Choosing moments to bound the energy of oxamide in the Pariser–Parr–Pople model

The molecule is C₂H₄N₂O₂, with the SMILES NC(=O)C(N)=O. Its six heavy atoms, numbered in that order, have one π orbital each, and the five bonds are 1–2–3, 4–5, 2–4 and 4–6. The Hamiltonian is H = −t Σ hᵢⱼ + Σ εᵢnᵢ + U Σ nᵢ↑nᵢ↓ + Σ Vᵢⱼ(nᵢ − zᵢ)(nⱼ − zⱼ), where hᵢⱼ = Σσ (c†ᵢσ cⱼσ + h.c.) hops along a bond. Here t = 2.4 eV and U = 8 eV. The site energy εᵢ is −8 eV on nitrogens 1 and 5, −4 eV on oxygens 3 and 6, and 0 elsewhere. The core charge zᵢ is 2 on atoms 1 and 5, and 1 elsewhere. The geometry is idealized as flat, with bonds of 1.4 Å and 120° angles; 1–2–4–5 is trans. The last sum has each pair of atoms once. At r Å apart, Vᵢⱼ is the screened form U/(2√(1 + 0.6117r²)) rounded to 0.01 eV, which at the shortest distances gives 2.70 eV at 1.40 Å, 1.87 eV at 2.42 Å and 1.66 eV at 2.80 Å.

E₀ is the lowest energy of this finite lattice model with eight π electrons. Which of 11 families of constraints raise a lower bound on it most cheaply?

Bounds are rounded outwards (lower ones down, upper ones up). Unless stated otherwise, gaps and percentages come from the printed numbers.

The Hückel levels are −9.046, −8.592, −5.190, −4.656, −0.164 and 3.648 eV, so eight free electrons close a shell below a gap of 4.492 eV, at a total of −54.97 eV. With the interaction, the best determinant found gives E₀ ≤ −33.8152 eV, and a numerical eigenvector of spin 0 over 225 determinants gives E₀ ≤ −34.3977 eV. Their difference, 0.5825 eV, serves as the correlation energy.

A ground state makes the matrix ⟨A†B⟩ positive semidefinite for A, B in any list of operators, and has ⟨A†(Σnᵢ − 8)⟩ = 0, so the least ⟨H⟩ under these conditions is a lower bound. The first list has 1, cᵢσ, nᵢ, nᵢ↑nᵢ↓, cᵢ↑cᵢ↓, the spins Sᵢ and their adjoints. Averaging over spin rotations and the symmetry (1↔5, 2↔4, 3↔6) leaves 66 unknown moments, and the bound is −37.1145 eV. No state has the optimal moments found. They make atom 2 empty, single and double with probabilities p₀ = 0.000, p₁ = 1.000 and p₂ = 0.000, for which Cauchy–Schwarz limits √(⟨h₁₂⟩² + ⟨h₂₃⟩² + ⟨h₂₄⟩²) to √(8p₁)(√p₀ + √p₂) = 0.00, yet they have √(0.963² + 1.595² + 0.714²) = 2.00.

At atom 2 the equations of motion are
  [c₂↑, H] = −2.4c₁↑ − 2.4c₃↑ − 2.4c₄↑ + 8n₂↓c₂↑ + φc₂↑,
  [n₂↓c₂↑, H] = 8n₂↓c₂↑ + φn₂↓c₂↑ − 2.4(n₂↓c₁↑ − S⁻₂c₁↓ + c†₁↓c₂↑c₂↓) − 2.4(n₂↓c₃↑ − S⁻₂c₃↓ + c†₃↓c₂↑c₂↓) − 2.4(n₂↓c₄↑ − S⁻₂c₄↓ + c†₄↓c₂↑c₂↓),
where φ = 2.7(n₁ − 2) + 2.7(n₃ − 1) + 2.7(n₄ − 1) + 1.87(n₅ − 2) + … is the potential of the other atoms.
They suggest some of these 11 candidates, each taken together with adjoints, spin-rotated images and i ↔ j:
- Hubbard operators: nᵢ↓cᵢ↑ on the 6 atoms
- spin-flip hops: c†ᵢ↑cⱼ↓ on the 5 bonds
- triplet pairs: cᵢ↑cⱼ↑ on the 5 bonds
- spin-dressed electrons: Sᶻᵢcⱼ↑ + S⁻ᵢcⱼ↓ on the 5 bonds
- pair-dressed holes: c†ⱼ↓cᵢ↑cᵢ↓ on the 5 bonds
- spin-3/2 operators: S⁺ᵢcⱼ↓ on the 5 bonds
- spin-dressed Hubbard operators: Sᶻᵢ(nⱼ↓ − ½)cⱼ↑ + S⁻ᵢ(nⱼ↑ − ½)cⱼ↓ on the 5 bonds
- distant spin dressings: Sᶻᵢcₖ↑ + S⁻ᵢcₖ↓ on the 6 pairs i, k two bonds apart
- distant charge dressings: nᵢcₖ↑ on the 6 pairs i, k two bonds apart
- two-site density matrices: ρ ⪰ 0 on the 5 bonds
- four-site density matrices: ρ ⪰ 0 on the 6 connected sets of four

Each round tries every candidate left. The table gives the share of the remaining gap that it closes, and in brackets the moments that it adds. Of those that close at least 2% and a third of the round's largest share, the best per added moment is kept. A row ends when its family is kept. We stop after four rounds. Figures for sets whose bounds aren't printed use unrounded values.

candidate | round 1 | round 2 | round 3 | round 4
Hubbard operators | 82% (24) | 72% (16)
spin-flip hops | 17% (27) | 9% (22) | 0% (22) | 0.5% (22)
triplet pairs | 0% (6) | 1% (6) | <0.1% (6) | 0% (6)
spin-dressed electrons | 0% (47) | 51% (39) | 24% (59) | 27% (100)
pair-dressed holes | 58% (41) | 37% (36) | 11% (56) | 16% (97)
spin-3/2 operators | 0% (37) | 0% (31) | 0% (31) | 0% (31)
spin-dressed Hubbard operators | 0% (59) | 32% (51) | 18% (59) | 17% (106)
distant spin dressings | 0% (63) | 0.3% (63) | 10% (72) | 17% (105)
distant charge dressings | 4% (61) | 5% (61) | 35% (70)
two-site density matrices | 50% (8)
four-site density matrices | 99% (2448) | 99% (2440) | 99% (2424) | 99% (2373)

round | added | moments | largest block | seconds for the kept set | E₀ ≥ | gap/correlation energy
1 | two-site density matrices | 74 | 6 | 0.08 | −35.7563 | 233%
2 | Hubbard operators | 90 | 6 | 0.1 | −34.7771 | 65%
3 | distant charge dressings | 160 | 12 | 0.2 | −34.6442 | 42%
4 | four-site density matrices | 2533 | 20 | 31 | −34.4005 | 0.48%

The spin-dressed electrons work together with the two-site density matrices: they raise the bound by under 0.001 eV in round 1, but by 0.687 eV in round 2. Once the Hubbard operators are in, the gain from spin-dressed electrons falls from 0.687 eV to 0.090 eV. Leaving one family out of the final set multiplies its gap by 1.00 (two-site density matrices), 7.1 (Hubbard operators), 1.34 (distant charge dressings) and 88 (four-site density matrices).

Here are some uncertified moments of the optima found, beside the symmetry-averaged trial state's. Spin correlations are left out where the energy needn't fix them yet.

moment | round 1 | round 2 | round 4 | trial state
⟨n₁⟩ | 1.768 | 1.751 | 1.747 | 1.746
⟨n₂⟩ | 0.852 | 0.804 | 0.781 | 0.781
⟨n₃⟩ | 1.380 | 1.445 | 1.472 | 1.473
⟨n₁↑n₁↓⟩ | 0.770 | 0.757 | 0.753 | 0.753
⟨n₂↑n₂↓⟩ | 0.063 | 0.112 | 0.107 | 0.106
⟨n₃↑n₃↓⟩ | 0.395 | 0.469 | 0.496 | 0.497
⟨h₁₂⟩ | 0.957 | 1.041 | 1.055 | 1.055
⟨h₂₃⟩ | 1.399 | 1.418 | 1.441 | 1.442
⟨h₂₄⟩ | 0.986 | 0.669 | 0.571 | 0.569
⟨S₁·S₂⟩ | – | – | −0.119 | −0.119
⟨S₂·S₃⟩ | – | – | −0.274 | −0.274
⟨S₂·S₄⟩ | – | – | −0.042 | −0.041

The mean occupations per one-electron orbital, each rounded on its own, are:

level | round 1 | round 2 | round 4 | trial state
−9.046 | 1.863 | 1.905 | 1.909 | 1.909
−8.592 | 1.982 | 1.966 | 1.958 | 1.958
−5.190 | 1.897 | 1.968 | 1.958 | 1.959
−4.656 | 2.000 | 1.899 | 1.948 | 1.947
−0.164 | 0.241 | 0.204 | 0.153 | 0.152
3.648 | 0.018 | 0.060 | 0.074 | 0.075

With the multipliers checked in interval arithmetic, the families kept give −34.4005 ≤ E₀ ≤ −34.3977 eV.